The second G level of three bosons on a centre of charge 6, by projecting the repulsion

Three identical spinless bosons of unit mass and charge −1 move around a fixed charge Z = 6. In the continuum and in atomic units, H = Σᵢ(pᵢ²/2 − 6/rᵢ) + Σᵢ<ⱼ 1/rᵢⱼ. The sector G has L = 4 and even parity, with multiplets at E₁ ≤ E₂ ≤ …. Enclose E₂.

Bounds and ranges are rounded outwards (lower ends down, upper ends up), with levels without repulsion and the blocks' levels rounded down. The shares kept and each step's gap come from the printed numbers.

Without repulsion the orbitals lie at −18/n², and G begins with 1s²5g at −36.72; 1s²6g at −36.5; 1s²7g at −36.368. So E₂ ≥ −36.5. As Z → ∞ the second level becomes 1s²6g. The hydrogenic Slater integrals of 1s²6g, in units of Z, are F⁰ = 5/8 for 1s²; F⁰ = 0.02778, G⁴ = 1.071×10⁻⁷ for 1s6g.

For a projector P on pair functions, Cauchy–Schwarz gives 1/r₁₂ ≥ P(P r₁₂ P)⁻¹P (Bazley). With a single function this replaces ⟨1/r₁₂⟩ by 1/⟨r₁₂⟩. At Z = 6 the three pairs of 1s²6g G are:
pair | number | ⟨1/r₁₂⟩ | ⟨r₁₂⟩ | share kept
1s² S | 1 | F⁰ = 3.750 | 0.3646 | 73%
1s6g G | 2 | F⁰ + G⁴/9 = 0.1667 | 7.338 | 82%
Summed over pairs, that keeps 3.02 of a repulsion of 4.08.

Let P cover all pairs from 1s, 5g–6g, so that a boson outside this set feels no repulsion. Lower all omitted orbitals of each l to the first of them, written for instance ≥7g (Fox). This comparison Hamiltonian splits into blocks. The inner block, with all three in the set, has 19 states, starting at −33.578 and −33.414. The others have infinitely degenerate levels. Here are the lowest few, one for each symmetry of the core, which is named by its largest component:
1s² S + ≥7g: −33.258 − 18/49 ≥ −33.626
1s + ≥2p, ≥4f: −18.000 − 18/4 − 18/16 ≥ −23.625
The first undercuts −33.414, so E₂ ≥ −33.626.

Next we add hydrogenic shells or compact orbitals r^(l+j) exp(−12r), j = 0, 1, …, whose one-boson levels are also replaced by lower bounds. Compact (1,1) means one s and one p in all. At each step E₂ lies above the lesser of the two block columns, and below full CI in the same orbitals, all verified in interval arithmetic. Gaps are relative to 3.873, the best CI energy's rise above −36.5, and times leave out the integrals and the other moves.
step | added | states | inner block's second level | lowest other block | CI | gap | seconds | other moves tried, and their gaps
1 | 1s, 5g–6g | 19 | −33.414 | S + ≥7g at −33.626 | −32.337 | 33% | 0.05 | –
2 | compact (1,1) | 30 | −32.864 | S + ≥7g at −33.076 | −32.401 | 17% | 0.03 | 7g–8g: 26%
3 | 7g–8g | 144 | −32.930 | S + ≥9g at −32.931 | −32.536 | 10% | 0.04 | compact (2,2,1): 11%
4 | compact (2,2,1) | 259 | −32.757 | S + ≥9g at −32.757 | −32.601 | 4.0% | 0.1 | 9g: 10%
5 | compact (3,3,2,1) | 526 | −32.707 | S + ≥9g at −32.708 | −32.621 | 2.2% | 0.2 | 9g: 4.0%
6 | compact (5,4,3,2) | 1057 | −32.688 | S + ≥9g at −32.688 | −32.626 | 1.6% | 0.2 | 9g: 2.2%
7 | compact (7,6,5,4,3) | 4831 | −32.669 | S + ≥9g at −32.670 | −32.627 | 1.1% | 0.5 | 9g: 1.6%
8 | 9g | 5674 | −32.669 | S + ≥10g at −32.627 | −32.627 | 1.1% | 0.7 | –
Step 3 moves the limiting block's ≥7g to ≥9g, worth 18(1/49 − 1/81) = 0.145, and the bound, now set by S + ≥9g, gains 0.145. Step 8 moves the limiting block's ≥9g to ≥10g, worth 18(1/81 − 1/100) = 0.0422, and the bound, now set by the inner block, gains 0.001. Thus −32.669 ≤ E₂ ≤ −32.627, from step 8.

These diagnostics are uncertified, and use unrounded values. The last CI state's repulsion of 3.66 comes mainly from the pair symmetries below. The fourth column is the share that the projection misses in each step's own CI state. The last is how far the second inner level, whichever state that then is, falls if this symmetry's repulsion is dropped.
symmetry | pairs | repulsion | missed at steps 1–8 | fall
S | 1.00 | 3.44 | 27%, 6.5%, 6.5%, 3.0%, 2.1%, 1.7%, 1.2%, 1.2% | 3.55
G | 2.00 | 0.221 | 14%, 14%, 0.14%, 0.15%, 0.15%, 0.15%, 0.15%, 0.15% | 0.277
In all 0.040 is missed, 99% of it in S pairs, against a last gap of 0.042. Traces aside, the CI state (in brackets, the inner block's) has 1.999 (1.999) s and 1.000 (1.000) g bosons, and in unscreened orbitals it includes 62% (61%) 1s²7g, 20% (20%) 1s²6g, 15% (15%) 1s²5g and 2.6% (2.6%) 1s²8g.

The G continuum starts at the lowest S level of two bosons, which a separate calculation puts in [−32.407, −32.406]. So E₂ is bound by 0.220 to 0.263. Step 8's other eigenvalues put E₁ in [−32.767, −32.725]. With the inner block's next level in place of its second, the best step gives only E₃ ≥ −32.627, which proves no gap above E₂.

Beyond first order, Δ = E₂ + (73/72)Z² − 0.68056Z lies in [−0.253, −0.210]. Projection and CI at other charges give:
Z = 4 (1s, 5g–12g + 25 compact): E₂ in [−13.735, −13.710], Δ in [−0.236, −0.210]
Z = 10 (1s, 5g–8g + 25 compact): E₂ in [−94.874, −94.792], Δ in [−0.291, −0.208]